A separable force with a repulsive part

(a) An s wave u(r), with u(0) = 0, has the energy ∫u′² − g(∫Au)² + h(∫Bu)², where A = e^(−r), B = e^(−3r), g = 20 and h = 48. Enclose its lowest energy E₀.
(b) As in (a), with h = 100.

Bounds are rounded outwards (lower ones down, upper ones up), and the test's values are rounded towards 1. Gaps and percentages come from the rounded numbers as printed.

(a) Dropping both positive terms, E₀ ≥ −g∫A² = −20(1/2) = −10. To keep the kinetic energy, let [·, ·] be the form of the inverse of κ² − d²/dr², so that [e^(−ar), e^(−br)] = 1/((a + b)(a + κ)(b + κ)). By Cauchy–Schwarz, E₀ ≥ −κ² exactly when g([A, A] − [A, B]²/(1/h + [B, B])) ≤ 1.

Without the repulsion, κ = 7/3 passes, as g[A, A] = 20(9/200) = 9/10 ≤ 1. So E₀ ≥ −49/9.

At κ = 15/8, [A, A] = 32/529, [A, B] = 16/897 and [B, B] = 32/4563. The test gives 20(32/529 − (16/897)²/(2033/73008)) ≤ 0.982, so E₀ ≥ −225/64.

At κ = 7/4, [A, A] = 8/121, [A, B] = 4/209 and [B, B] = 8/1083. The test gives 20(8/121 − (4/209)²/(163/5776)) ≥ 1.062, so E₀ < −49/16.

So −3.52 ≤ E₀ ≤ −3.06, a gap of 14% of the binding energy. Numerically (uncertified) E₀ ≈ −3.404. On the same scale the lower bounds −10.00, −5.45 and −3.52 miss it by 194%, 60% and 3.4%, and the upper by 10%.

(b) Dropping both positive terms, E₀ ≥ −g∫A² = −20(1/2) = −10.

Without the repulsion, κ = 7/3 passes, as g[A, A] = 20(9/200) = 9/10 ≤ 1. So E₀ ≥ −49/9.

At κ = 5/3, [A, A] = 9/128, [A, B] = 9/448 and [B, B] = 3/392. The test gives 20(9/128 − (9/448)²/(173/9800)) ≤ 0.95, so E₀ ≥ −25/9.

At κ = 3/2, [A, A] = 2/25, [A, B] = 1/45 and [B, B] = 2/243. The test gives 20(2/25 − (1/45)²/(443/24300)) ≥ 1.058, so E₀ < −9/4.

So −2.78 ≤ E₀ ≤ −2.25, a gap of 21% of the binding energy. Numerically (uncertified) E₀ ≈ −2.513. On the same scale the lower bounds −10.00, −5.45 and −2.78 miss it by 298%, 117% and 11%, and the upper by 10%.